Boundary terms in a cluster bound for the t–J model on a chain with four-rings and four sites per cell at n = 7/8

Spin-½ electrons move on an infinite one-dimensional lattice with sites A, B, C and D in each cell, and the operators c are projected so that no site is doubly occupied. Each cell's bonds, with the far end's cell offset in brackets, are of three types:
  α: A–D, B–C
  β: C–D
  γ: C–D(1), D–C(1)
Coordination numbers are 1 for A and B, and 4 for C and D.

  H = Σ_bonds [−t T_ij + J(S_i·S_j − (1/4) n_i n_j)],

with T_ij = Σ_σ (c†_iσ c_jσ + h.c.), n_i = n_i↑ + n_i↓ and S_i the spin at i. Here t = 1 and J = 0.3. There are n = 7/8 electrons per site, or 7/2 per cell, and e is the ground-state energy per site.

Take the cluster C0 D0 A1 B1 C1 D1 C2 D2, with sites numbered 1 to 8 in that order. Sites are named by position, so B1 is site B of cell 1. Which equalities between the means of equivalent operators raise its lower bound on e most, starting from equal weights?

Bounds are rounded outwards (lower ones down, upper ones up). Gaps and percentages come from the printed numbers.

Averaging a ground state over the lattice's symmetries keeps its energy and gives equivalent terms equal means. The equivalent sites are A ~ B and C ~ D. So if a cluster operator h has the same total coefficient, for each type of term, as one cell of H − μ Σ n_i, then 4e − 3.5μ = ⟨h⟩, which is at least the lowest level λ of h over all sectors of particle number and Sᶻ. Each bound has its own best μ, and a cluster's means refer to a mixture of the lowest states of h with the right density. The cluster has the bonds α 36 45, β 12 56 78, γ 16 25 58 67. Equal weights give
  h = −(T_36 + T_45) − (1/3)(T_12 + T_56 + T_78) − 0.5(T_16 + T_25 + T_58 + T_67) + 0.3(S_3·S_6 + S_4·S_5) − 0.075(n_3 n_6 + n_4 n_5) + 0.1(S_1·S_2 + S_5·S_6 + S_7·S_8) − 0.025(n_1 n_2 + n_5 n_6 + n_7 n_8) + 0.15(S_1·S_6 + S_2·S_5 + S_5·S_8 + S_6·S_7) − 0.0375(n_1 n_6 + n_2 n_5 + n_5 n_8 + n_6 n_7) − μ[(n_3 + n_4) + (1/3)(n_1 + n_2 + n_5 + n_6 + n_7 + n_8)],
and e ≥ −0.5200 at μ ≈ 1.86. The largest sector has 560 states. Some of the means that should agree are (uncertified)
  T_12 0.212, T_56 0.269;
  S_1·S_2 −0.349, S_5·S_6 −0.009;
  n_1 n_2 0.733, n_5 n_6 0.463;
  n_1 0.863, n_5 0.704.

Upper bounds come from trial states. Uncorrelated sites, filled at random, have energy −147/2048. A Fermi sea with one fixed spin direction on each site in a quadrupled cell (a net spin of 0.06 per site, densities that differ by up to 0.18 on equivalent sites) gives e ≤ −0.3486. Matrix-product states of bond dimension 16, 40 and 100 give e ≤ −0.4523, −0.4589 and −0.4610. A gap is the distance from a lower bound to −0.4610, relative to the energy −147/2048 + 0.4610 ≈ 0.3892 gained over the uncorrelated sites.

If operators F and G are equivalent in the lattice, a multiple of F − G may be added to h, and the best one forces ⟨F⟩ = ⟨G⟩. Below, operators are averaged over the permutations generated by (1 2)(3 4)(5 6)(7 8) and (1 7)(2 8). We write S_ij = ½ c†_i σ c_j + h.c. (σ being the Pauli matrices). For the five types of operator whose means disagree most, among simple ones on up to three orbitals, imposing just the most violated relation gives
  S_5·S_6 − S_1·S_2, with mean 0.340: e ≥ −0.5091;
  n_1 n_2 − n_5 n_6, with mean 0.270: e ≥ −0.5100;
  n_1 S_5·S_6 − n_5 S_1·S_2, with mean 0.224: e ≥ −0.5102;
  n_1 − n_5, with mean 0.159: e ≥ −0.5085;
  S_5·S_16 − S_1·S_25, with mean 0.118: e ≥ −0.5107.
Each step below makes such trials and keeps the best, reoptimizing all coefficients. An arrow is a translation, and ~ another symmetry.
step | F | G | their sites | ⟨F⟩, ⟨G⟩ before | both after | lower bound | its rise as a share of the starting gap
1 | n_1 | n_5 | C0 → C1 | 0.863, 0.704 | 0.796 | −0.5085 | 19%
2 | S_5·S_6 | S_1·S_2 | C1 D1 → C0 D0 | −0.016, −0.299 | −0.059 | −0.4992 | 16%
3 | T_12 | T_56 | C0 D0 → C1 D1 | 0.363, 0.189 | 0.299 | −0.4925 | 11%
4 | n_1 n_2 n_5 | n_1 n_5 n_6 | C0 D0 C1 ~ C0 C1 D1 | 0.435, 0.431 | 0.433 | −0.4924 | 0.2%
5 | n_1 S_2·S_6 | n_5 S_2·S_6 | C0 D0 D1 ~ C1 D0 D1 | 0.015, 0.012 | 0.013 | −0.4924 | 0%

Steps 4 and 5 bring in operators that h did not contain. Rounded to three decimals, the final certificate, at μ = 1.738, adds to h
  1.027(n_1 − n_5) + 0.145(S_5·S_6 − S_1·S_2) + 0.351(T_12 − T_56) + 0.155(n_1 n_2 n_5 − n_1 n_5 n_6) + 0.1(n_1 S_2·S_6 − n_5 S_2·S_6).
With 0, 1, 2, … electrons the lowest levels are about 0.00, −2.87, −5.26, −6.53, −7.37, −7.80, −8.052, −8.052, −7.93. The proved minimum gives e ≥ [−8.0525 + 1.738 × 3.5]/4 ≥ −0.4924.

Optimizing the weights of H's terms imposes 4 relations and gives −0.4924. Whole families add to that:
family | more relations | lower bound | share of that gap closed
+ S_k·S_ij | 3 | −0.4923 | 0.3%
+ n_k S_i·S_j | 3 | −0.4923 | 0.3%
+ the families on up to three orbitals together | 10 | −0.4920 | 1.3%
The single families' largest mismatches at the optimized weights are S_1·S_56 −0.005 against S_5·S_12 −0.009; n_1 S_2·S_6 0.015 against n_5 S_2·S_6 0.012.
The families n_k T_ij and n_k n_i n_j, with four relations in all, gain next to nothing alone and have no row. The last row took 0.3 s from a warm start, and the five chosen relations reach 99% of its gain over their starting point.

The gap 0.0310 of the best bound splits among the terms of H by the difference of their uncertified means:
term | coefficient per site | mean in the bound | in the best trial state | part of the gap
S_i·S_j on α bonds | 0.15 | −0.440 | −0.430 | 0.002
T_ij on β bonds | −0.25 | 0.303 | 0.315 | −0.003
S_i·S_j on β bonds | 0.075 | −0.053 | −0.039 | 0.001
T_ij on γ bonds | −0.5 | 0.362 | 0.296 | 0.033
S_i·S_j on γ bonds | 0.15 | −0.062 | −0.072 | −0.002
n_i n_j on γ bonds | −0.0375 | 0.595 | 0.608 | −0.0005
Three smaller terms, not listed, make up 0.0004.

Result: −0.4920 ≤ e ≤ −0.4610, a gap of 8.0%. The lower bound comes from adding the families on up to three orbitals together, by a separate certificate that is not shown. The best mean-field energy found, −0.3486, is too high by 0.1124 to 0.1434.